How much frustration a ferromagnet on a six-coordinated tetragonal net survives, J = (−1, −1, J₃)

Spins 1/2 sit on an infinite six-coordinated tetragonal net. Its 3D cell has eight sites (A1 to A8), and A7(1,0,1) is A7 shifted by (1,0,1) cells. Each cell's 24 bonds form three symmetry classes:
class 1, J₁ = −1: A1–A3, A1–A7(1,0,1), A2–A4, A2–A6, A3–A5, A4–A8(0,0,2), A5–A7(1,0,−1), A6–A8 (making chains)
class 2, J₂ = −1: A1–A2, A1–A2(1,0,0), A3–A4(0,0,−1), A3–A4(0,−1,−1), A5–A8(0,−1,0), A5–A8(1,−1,0), A6–A7, A6–A7(0,1,0) (making chains)
class 3, J₃ > 0: A1–A1(0,0,1), A2–A2(0,0,1), A3–A3(0,0,1), A4–A4(0,0,1), A5–A5(0,0,1), A6–A6(0,0,1), A7–A7(0,0,1), A8–A8(0,0,1) (making chains)
H = Σ J Sᵢ·Sⱼ counts each bond once, with ħ = 1. Bound J₃*, the largest J₃ at which the fully polarized state is a ground state.

Bounds are rounded outwards (lower ones down, upper ones up), and a tiny safety margin can shift even round values. Gaps and percentages come from the printed bounds.

Let p₁, p₂, p₃ average the singlet projector Π = 1/4 − S·S by class. A cell's energy exceeds the polarized state's by 8p₁ + 8p₂ − 8J₃p₃. Three spins obey aΠ₁₂ + bΠ₂₃ ≥ Π₁₃/(1/a + 1/b) for a, b > 0, like conductances in series. The path A1–A7(1,0,1)–A6(1,0,1)–A2(1,0,1)–A1(0,0,1) spans a class-3 bond. Sharing each ferromagnetic coupling among that path's symmetry copies gives 1/2 to each of its two class-1 bonds and 1/2 to each of its two class-2 bonds. So J₃* ≥ 1/(2 × 2 + 2 × 2) = 1/8.

To test magnons of long wavelength, tilt the spins by small angles proportional to u = 0, 0, 1, −1, 2, 1, 1, 2 on A1, A2, A3, A4, A5, A6, A7, A8, growing by 0, 0 and −2 per cell along the axes. A bond's Π is then proportional to (Δu)², and by class Σ(Δu)² is 8 × 1² = 8, 0 and 8 × 2² = 32. So J₃* ≤ 8/32 = 1/4 = 0.25.

A search for compact bound states of two, three or four magnons found none that beats one magnon.

Spread the coefficients of 8p₁ + 8p₂ − 8J₃p₃ over a cluster to make an operator W, perhaps with added terms whose weights cancel over equivalent places. If W ≥ 0, then summing its symmetry copies shows that no state lies below the polarized one, so J₃* ≥ J₃. Here are six of 49 clusters tried with tuned weights, each the best trade-off of bound and simplicity in its size range, except V, picked as a weaker contrast:
I, a pentagon: A1, A2, A4, A3(0,0,1), A3
II, a square with four of its 16 neighbours: A1, A2, A2(0,0,1), A1(0,0,1), A4, A3(0,0,1), A6(0,0,1), A7(1,0,1)
III, a hexagon with four of its 20 neighbours: A1, A3, A5, A5(0,0,1), A7(1,0,0), A7(1,0,1), A6(1,−1,0), A8(1,−1,1), A8(1,−1,0), A6(1,−1,1)
IV, a hexagon with six of its 20 neighbours: A1, A3, A5, A5(0,0,1), A7(1,0,0), A7(1,0,1), A6(1,−1,0), A8(1,−1,1), A8(1,−1,0), A6(1,−1,1), A5(0,0,2), A7(1,0,−1)
V, A1 with its six neighbours and six further sites: A1, A3, A7(1,0,1), A1(0,0,1), A1(0,0,−1), A2, A2(1,0,0), A3(0,0,1), A7(1,0,0), A4, A6(1,0,0), A2(0,0,1), A2(1,0,−1)
VI, a hexagon with eight of its 20 neighbours: A1, A3, A5, A5(0,0,1), A7(1,0,0), A7(1,0,1), A6(1,−1,0), A8(1,−1,1), A8(1,−1,0), A6(1,−1,1), A1(0,0,−1), A3(0,0,1), A5(0,0,2), A7(1,0,−1)
The table has the best J₃ at which a search by Newton's method certified each, to 0.001, with the number of free weights in brackets.
cluster | sites | equal weights | tuned weights | added pair terms | added four-site terms | gap relative to 0.250 | seconds
I | 5 | 0.124 | 0.124 (2) | 0.124 (4) | none free | 50% | <0.1
II | 8 | 0.079 | 0.124 (2) | 0.124 (4) | none free | 50% | 0.6
III | 10 | 0.135 | 0.150 (5) | 0.168 (9) | 0.169 (28) | 32% | 6
IV | 12 | 0.134 | 0.159 (7) | 0.190 (17) | not run | 24% | 7
V | 13 | 0.106 | 0.124 (6) | 0.185 (17) | not run | 26% | 11
VI | 14 | 0.113 | 0.159 (9) | 0.192 (27) | not run | 23% | 24

At J₃ = 0.15, number the sites of III from 1 to 10 and share out these weights evenly:
Π, class 1, total 8: 0.4 over 1–2; 0.9 over 1–6, 2–3; 3.1 over 4–5; 3.6 over 7–9, 8–10
Π, class 2, total 8: 2.3 over 3–9, 6–10; 5.7 over 4–8, 5–7
Π, class 3, total −1.2: −0.6 over 3–4, 5–6; −0.6 over 7–10, 8–9
Interval Cholesky factorization proves W ≥ 0.0021 outside the polarized multiplet, where it vanishes, so J₃* ≥ 0.15.

The best lower bound is the table's entry for VI with added pair terms, whose certificate isn't printed. So 0.192 ≤ J₃* ≤ 0.250. Cluster VI closes 54% of the distance from 0.125 to 0.250. No state tried beats the single magnon's 0.250, but the bounds leave room for one.